The dipole moment μ_z of peracetic acid from energy bounds alone

Peracetic acid, C₂H₄O₃, has the SMILES CC(=O)OO, whose order numbers its heavy atoms. The conformer taken has these (x, y, z) in Å: C1 (−0.02, −0.33, 1.27), C2 (0.02, 0.27, −0.11), O3 (0.19, 1.44, −0.40), O4 (−0.14, −0.68, −1.06), O5 (−0.06, −0.12, −2.38), H on C1 (−0.20, 0.47, 1.99), H on C1 (−0.81, −1.09, 1.34), H on C1 (0.94, −0.81, 1.49), H on O5 (0.08, 0.84, −2.15). Ĥ is the Coulomb Hamiltonian of 30 electrons (10 more are frozen) in 16 orbitals: 6a² 7a² 8a² 9a² 10a² 11a² 12a² 13a² 14a² 15a² 16a² 17a² 18a² 19a² 20a² of Hartree–Fock (RHF) in cc-pVDZ, and the lowest of the 9 virtual combinations closest to the STO-3G space. Its rounded integrals define a finite-basis problem, not the continuum one. Energies are in mEh, with totals counted from E(RHF) = −302.585 Eh. The Fock levels are 6a −1539 (45% on O4), 7a −1408 (57% on O3), 8a −1261 (44% on O5), 9a −1031 (45% on C1), 10a −834 (41% on O4), 11a −736 (39% on O3), 12a −695 (39% on O4), 13a −694 (28% on O4), 14a −613 (34% on O5), 15a −605 (37% on C1), 16a −586 (44% on O4), 17a −570, 18a −534 (41% on O3), 19a −482 (71% on O3), 20a −467 (40% on O4) and 21a 225 (61% on C2). Percentages are uncertified weights of orbitals on atoms and, below, of vectors in excitations i → a of the RHF determinant (only the largest are listed).

ψ is the lowest of 136 ¹A states (in C₁), and A is the dipole moment μ_z, Σqz over all charges q, about the centre of nuclear charge (in D). Operators are projected on these states. Enclose ⟨A⟩ in ψ from the concavity of the lowest energy of Ĥ + λA, using a sharp floor under the second level and these trial states, found anew at each λ in fixed orbitals: Ritz vectors in the Hartree–Fock determinant's Krylov spaces. Bounds are rounded outwards. Widths are taken from the printed bounds; other table entries, intermediate steps and diagnostics use unrounded values.

As exceptions, the worked example's bounds on ⟨A⟩, its δ, each λ* and ratios quoted in the text come from the printed numbers. The Ritz bound U is rounded up, and Temple's L down.

Shell by shell, RHF gives 0.420 (frozen electrons) + 2×3.601 (6a) + 2×0.263 (7a) + 2×4.911 (8a) − 2×6.688 (9a) + 2×2.344 (10a) − 2×1.304 (11a) + 2×1.110 (12a) + 2×0.193 (13a) − 2×1.051 (14a) − 2×4.069 (15a) + 2×1.745 (16a) − 2×2.404 (17a) − 2×0.460 (18a) − 2×1.365 (19a) + 2×4.180 (20a) ≈ 2.4. A's spectrum lies between A₋ = −21.4 and A₊ = 21. With ψ as a trial state, the lowest ¹A level of Ĥ + λ(A − 2.4) obeys E₀(λ) ≤ E₀(0) + λ(⟨A⟩ − 2.4). So ⟨A⟩ is enclosed by a Ritz bound U ≥ E₀(0) and Temple's L = E − σ²/(β − E) ≤ E₀(±λ), where E and σ are a trial state's mean energy and spread. β is the second level (at λ = 0, 90% 19a → 21a) rounded down, and is proved by an untimed Cholesky factorization after lifting the lowest state. λ is in mEh per D.

Krylov 4 (4 functions) has U = −21.27. At λ = 10, L = −23.186 − 19.966²/(248 + 23.186) ≈ −24.66, so ⟨A⟩ ≥ 2.4 + (−24.66 + 21.27)/10 ≈ 2.06. At λ = −10, L = −21.506 − 17.461²/(264 + 21.506) ≈ −22.58, so ⟨A⟩ ≤ 2.4 + (−21.27 + 22.58)/10 ≈ 2.54.
λ | E | σ | β | L | ⟨A⟩
−50 | −49.30 | 73.5 | 145 | −77.14 | ≤ 3.52
−20 | −23.93 | 22.7 | 266 | −25.72 | ≤ 2.63
−10 | −21.51 | 17.5 | 264 | −22.58 | ≤ 2.54
−5 | −21.13 | 17.0 | 261 | −22.15 | ≤ 2.58
−2 | −21.15 | 17.2 | 259 | −22.22 | ≤ 2.88
0 | −21.28 | 17.5 | 258 | −22.38 | –
2 | −21.49 | 17.9 | 256 | −22.65 | ≥ 1.71
5 | −21.96 | 18.6 | 254 | −23.23 | ≥ 2.00
10 | −23.19 | 20.0 | 248 | −24.66 | ≥ 2.06
20 | −27.33 | 23.7 | 236 | −29.48 | ≥ 1.98
50 | −58.92 | 76.4 | 30 | −124.53 | ≥ 0.33

Summed over excited states, the uncertified curvature −E₀″(0) is χ = 2×0.346²/427 (50% 16a → 21a) + 2×0.753²/428 (70% 20a → 21a) + 2×1.96²/506 (81% 18a → 21a) + 2×0.861²/601 (87% 15a → 21a) + … ≈ 0.0216. If the uncertainty δ = U − L(0) = 1.11 and χ stayed constant, ±λ would give a width of 2δ/λ + χλ, which is least, 0.44, at λ* = √(2.22/0.0216) ≈ 10. Of the actual 0.48, rounding aside, about 47% comes from curvature, 42% from the errors of L and the rest from the error of U.

For each trial space, trying round λ in a range set by λ*, the excitation gap and A's spread, and with the width in units of 0.121, the distance from RHF's 2.436 to the uncertified true 2.315:
trial | dimension | ms each | δ | λ* | best λ tried | lower | upper | width
RHF | 1 | <0.1 | 97 | 95 | ±20 | −4 | 8 | 99
Krylov 2 | 2 | 0.2 | 17 | 40 | ±20 | 0.8 | 3.5 | 22
Krylov 4 | 4 | 0.4 | 1.1 | 10 | ±10 | 2.06 | 2.54 | 4.0
Krylov 6 | 6 | 0.5 | 0.040 | 1.9 | ±2 | 2.274 | 2.358 | 0.69
Krylov 8 | 8 | 0.7 | 0.0027 | 0.50 | ±0.5 | 2.303 | 2.326 | 0.19

From Krylov 4 to Krylov 8, δ shrinks 410-fold and the width 21-fold. The RHF value, 2.4364, is first excluded by Krylov 6, and Krylov 8 proves that correlation in this space lowers ⟨A⟩ by 0.110 to 0.134 D. ⟨A⟩ is positive, as Krylov 2 is the first to prove. Of the uncertified shift, −0.121, changes of occupation (chiefly 12a −0.005, 15a −0.002, 18a −0.021, 20a −0.009 and 21a +0.041) supply −0.101. The other −0.020 is off-diagonal, A_pq times the density matrix, with its largest terms from 18a–21a (2×1.24×(−0.0423) ≈ −0.10), 18a–20a (2×2.83×0.0130 ≈ 0.074) and 15a–18a (2×5.11×(−0.00669) ≈ −0.068).

Varying C2–O3 (moving its two sides rigidly), with new orbitals, Krylov 8 gives:
C2–O3 | RHF value | β − U | δ | λ | lower | upper
1.10 Å | 2.37 | 333 | 0.00097 | ±0.5 | 2.279 | 2.293
1.22 Å | 2.44 | 280 | 0.0027 | ±0.5 | 2.303 | 2.326
1.40 Å | 2.54 | 226 | 0.011 | ±1 | 2.333 | 2.385
1.60 Å | 2.64 | 223 | 0.016 | ±1 | 2.389 | 2.460
2.00 Å | 2.52 | 203 | 0.0056 | ±0.5 | 2.292 | 2.338

So ⟨A⟩ is higher at 1.60 Å than at any other value shown.